The curvature of the energy in N for the spin-3/2 XXZ model on a square

The bonds ⟨ij⟩ are 1–2, 1–4, 2–3, 3–4. H = Σ J [SᵢˣSⱼˣ + SᵢʸSⱼʸ + Δ SᵢᶻSⱼᶻ], in the sector whose total Sᶻ is N below its maximum. With E(N) the lowest eigenvalue, is G = E(N + 1) + E(N − 1) − 2E(N) positive?
  (a) N = 3; J = 4; Δ = 1
  (b) N = 3; J = 4; Δ = 0

Bounds are rounded outwards (lower ones down, upper ones up). Percentages come from the rounded numbers as printed.

(a) Take N = 2. Turn sites 1 and 3 by π about z, which reverses the sign of the transverse terms (Marshall). Label each site by its number m of steps down from Sᶻ = 3/2, and write each coefficient as ψ times the root of the product of the binomial coefficients C(3, m). No off-diagonal element is positive, so by Perron–Frobenius some ground state is nonnegative and has every symmetry. Up to the site permutations (1 2 3 4) and (1 3), the amplitudes (with their weights) are ψ₁ on 2000 (12), ψ₂ on 1100 (36), ψ₃ on 1010 (18). The weight w counts the configurations that share an amplitude, times that product. H is symmetric for the squared norm Σ wψ², and ⟨H⟩ = Σ wψ(Hψ)/Σ wψ². On the amplitudes, H acts as
  (Hψ)₁ = 12ψ₁ − 24ψ₂
  (Hψ)₂ = −8ψ₁ + 16ψ₂ − 12ψ₃
  (Hψ)₃ = −24ψ₂ + 12ψ₃
For any positive ψ, the lowest level is a weighted average of the entry-by-entry ratios Hψ/ψ, as the overlap of ψ with that nonnegative ground state shows. So the least ratio is a lower bound (Barta), while ⟨H⟩ is an upper bound. ψ = (6, 5, 6) gives Hψ = (−48, −40, −48), and the ratios are all equal, so E(2) = −8.

Take N = 3. The amplitudes (with their weights) are ψ₁ on 3000 (4), ψ₂ on 2100 (72), ψ₃ on 2010 (36), ψ₄ on 1110 (108). Now
  (Hψ)₁ = −36ψ₂
  (Hψ)₂ = −2ψ₁ − 6ψ₃ − 12ψ₄
  (Hψ)₃ = −12ψ₂ − 24ψ₄
  (Hψ)₄ = −8ψ₂ − 8ψ₃ − 4ψ₄
ψ = (3, 2, 3, 2) gives Hψ = (−72, −48, −72, −48), and the ratios are all equal, so E(3) = −24.

Take N = 4. The amplitudes (with their weights) are ψ₁ on 3100 (24), ψ₂ on 3010 (12), ψ₃ on 2200 (36), ψ₄ on 2110 (216), ψ₅ on 2101 (108), ψ₆ on 2020 (18), ψ₇ on 1111 (81). Now
  (Hψ)₁ = −6ψ₂ − 12ψ₃ − 18ψ₅
  (Hψ)₂ = −12ψ₁ − 12ψ₂ − 36ψ₄
  (Hψ)₃ = −8ψ₁ + 4ψ₃ − 24ψ₄
  (Hψ)₄ = −2ψ₂ − 4ψ₃ − 14ψ₅ − 4ψ₆ − 12ψ₇
  (Hψ)₅ = −4ψ₁ − 28ψ₄ + 4ψ₅
  (Hψ)₆ = −48ψ₄ − 12ψ₆
  (Hψ)₇ = −32ψ₄ + 4ψ₇
ψ = (5, 10, 4, 5, 4, 10, 4) gives Hψ = (−180, −360, −144, −180, −144, −360, −144), and the ratios are all equal, so E(4) = −36.

Hence G ≥ −36 − 8 − 2·(−24) = 4 and G ≤ −36 − 8 − 2·(−24) = 4. So G > 0, and at any chemical potential μ strictly between −16 and −12, E − μN is lower at N = 3 than at 2 or 4.

(b) Take N = 2. Up to the site permutations (1 2 3 4) and (1 3), the amplitudes (with their weights) are ψ₁ on 2000 (12), ψ₂ on 1100 (36), ψ₃ on 1010 (18). Now
  (Hψ)₁ = −24ψ₂
  (Hψ)₂ = −8ψ₁ − 12ψ₃
  (Hψ)₃ = −24ψ₂
ψ = (23, 21, 23) gives Hψ = (−504, −460, −504), with ratios of about −21.91, −21.90, −21.91. The least gives E(2) ≥ −504/23 ≥ −21.9131, and ⟨H⟩ = (−139104 − 347760 − 208656)/(6348 + 15876 + 9522) ≤ −21.9089.

Take N = 3. The amplitudes (with their weights) are ψ₁ on 3000 (4), ψ₂ on 2100 (72), ψ₃ on 2010 (36), ψ₄ on 1110 (108). Now
  (Hψ)₁ = −36ψ₂
  (Hψ)₂ = −2ψ₁ − 8ψ₂ − 6ψ₃ − 12ψ₄
  (Hψ)₃ = −12ψ₂ − 24ψ₄
  (Hψ)₄ = −8ψ₂ − 8ψ₃ − 12ψ₄
ψ = (40, 33, 40, 33) gives Hψ = (−1188, −980, −1188, −980), with ratios of about −29.7, −29.70, −29.7, −29.70. The least gives E(3) ≥ −297/10 = −29.7, and ⟨H⟩ = (−190080 − 2328480 − 1710720 − 3492720)/(6400 + 78408 + 57600 + 117612) ≤ −29.6977.

Take N = 4. The amplitudes (with their weights) are ψ₁ on 3100 (24), ψ₂ on 3010 (12), ψ₃ on 2200 (36), ψ₄ on 2110 (216), ψ₅ on 2101 (108), ψ₆ on 2020 (18), ψ₇ on 1111 (81). Now
  (Hψ)₁ = −6ψ₂ − 12ψ₃ − 18ψ₅
  (Hψ)₂ = −12ψ₁ − 36ψ₄
  (Hψ)₃ = −8ψ₁ − 24ψ₄
  (Hψ)₄ = −2ψ₂ − 4ψ₃ − 14ψ₅ − 4ψ₆ − 12ψ₇
  (Hψ)₅ = −4ψ₁ − 28ψ₄
  (Hψ)₆ = −48ψ₄
  (Hψ)₇ = −32ψ₄
ψ = (21, 29, 19, 21, 19, 29, 19) gives Hψ = (−744, −1008, −672, −744, −672, −1008, −672), with ratios of about −35.43, −34.76, −35.37, −35.43, −35.37, −34.76, −35.37. The least gives E(4) ≥ −248/7 ≥ −35.4286, and ⟨H⟩ = (−374976 − 350784 − 459648 − 3374784 − 1378944 − 526176 − 1034208)/(10584 + 10092 + 12996 + 95256 + 38988 + 15138 + 29241) ≤ −35.3259.

Hence G ≥ −35.4286 − 21.9131 − 2·(−29.6977) = 2.0537 and G ≤ −35.3259 − 21.9089 − 2·(−29.7) = 2.1652, a range of 5.2% of the uncertified numerical value 2.159. So G > 0, and at any chemical potential μ strictly between −7.7846 and −5.7309, E − μN is lower at N = 3 than at 2 or 4.